Squares of differential operators for a quartic dispersion

(a) On the line, with p = −i d/dx, let H = p⁴ + 3px²p + 4x². Enclose E₀, the infimum of ⟨H⟩.
(b) As in (a), with H = p⁴ + 3px²p + 6x².

Bounds are rounded outwards (lower ones down, upper ones up). Gaps and percentages come from the rounded numbers as printed.

(a) H is real, so take ψ real. Products are reduced by parts: ∫fψψ′ = −½∫f′ψ², ∫fψ′ψ″ = −½∫f′ψ′² and ∫fψψ″ = ∫(½f″ψ² − fψ′²).

The squares
  ‖ψ″ + ψ‖² = ⟨p⁴ − 2p² + 1⟩
  3‖xψ′‖² = ⟨3px²p⟩
  2‖ψ′ + (7/5)xψ‖² = ⟨2p² + (98/25)x² − 14/5⟩
  (2/25)‖xψ‖² = ⟨(2/25)x²⟩
add up to ⟨H − 9/5⟩, so E₀ ≥ 9/5 = 1.8.

Mixing xψ′ into the squares does better:
  ‖ψ″ + (17/10)xψ′ + (7/5)ψ‖² = ⟨p⁴ + (289/100)px²p − (9/2)p² − 21/50⟩
  (11/100)‖xψ′ + (2/11)ψ‖² = ⟨(11/100)px²p − 9/550⟩
  (9/2)‖ψ′ + (14/15)xψ‖² = ⟨(9/2)p² + (98/25)x² − 21/5⟩
  (2/25)‖xψ‖² = ⟨(2/25)x²⟩
These add up to ⟨H − 51/11⟩, so E₀ ≥ 51/11 > 4.63.

The state e^(−x²/2) has ⟨p⁴⟩ = 3/4, ⟨px²p⟩ = 3/4 and ⟨x²⟩ = 1/2, so E₀ ≤ 3/4 + 9/4 + 2 = 5.

So 4.63 ≤ E₀ ≤ 5.00, a gap of 11% of the height above the least value of H's Weyl symbol (3.41). Numerically (uncertified) E₀ ≈ 4.905. On the same scale the lower bounds 1.80 and 4.63 miss it by 91% and 8.1%, and the upper by 2.8%.

(b) The squares
  ‖ψ″ + (3/4)ψ‖² = ⟨p⁴ − (3/2)p² + 9/16⟩
  3‖xψ′‖² = ⟨3px²p⟩
  (3/2)‖ψ′ + 2xψ‖² = ⟨(3/2)p² + 6x² − 3⟩
add up to ⟨H − 39/16⟩, so E₀ ≥ 39/16 > 2.437.

Mixing xψ′ into the squares does better:
  ‖ψ″ + (17/10)xψ′ + (29/20)ψ‖² = ⟨p⁴ + (289/100)px²p − (23/5)p² − 29/80⟩
  (11/100)‖xψ′ + (7/22)ψ‖² = ⟨(11/100)px²p − 21/880⟩
  (23/5)‖ψ′ + (105/92)xψ‖² = ⟨(23/5)p² + (2205/368)x² − 21/4⟩
  (3/368)‖xψ‖² = ⟨(3/368)x²⟩
These add up to ⟨H − 62/11⟩, so E₀ ≥ 62/11 > 5.636.

The state e^(−2x²/3) has ⟨p⁴⟩ = 4/3, ⟨px²p⟩ = 3/4 and ⟨x²⟩ = 3/8, so E₀ ≤ 4/3 + 9/4 + 9/4 = 35/6 < 5.834.

So 5.636 ≤ E₀ ≤ 5.834, a gap of 4.6% of the height above the least value of H's Weyl symbol (4.29). Numerically (uncertified) E₀ ≈ 5.7851. On the same scale the lower bounds 2.437 and 5.636 miss it by 78% and 3.5%, and the upper by 1.1%.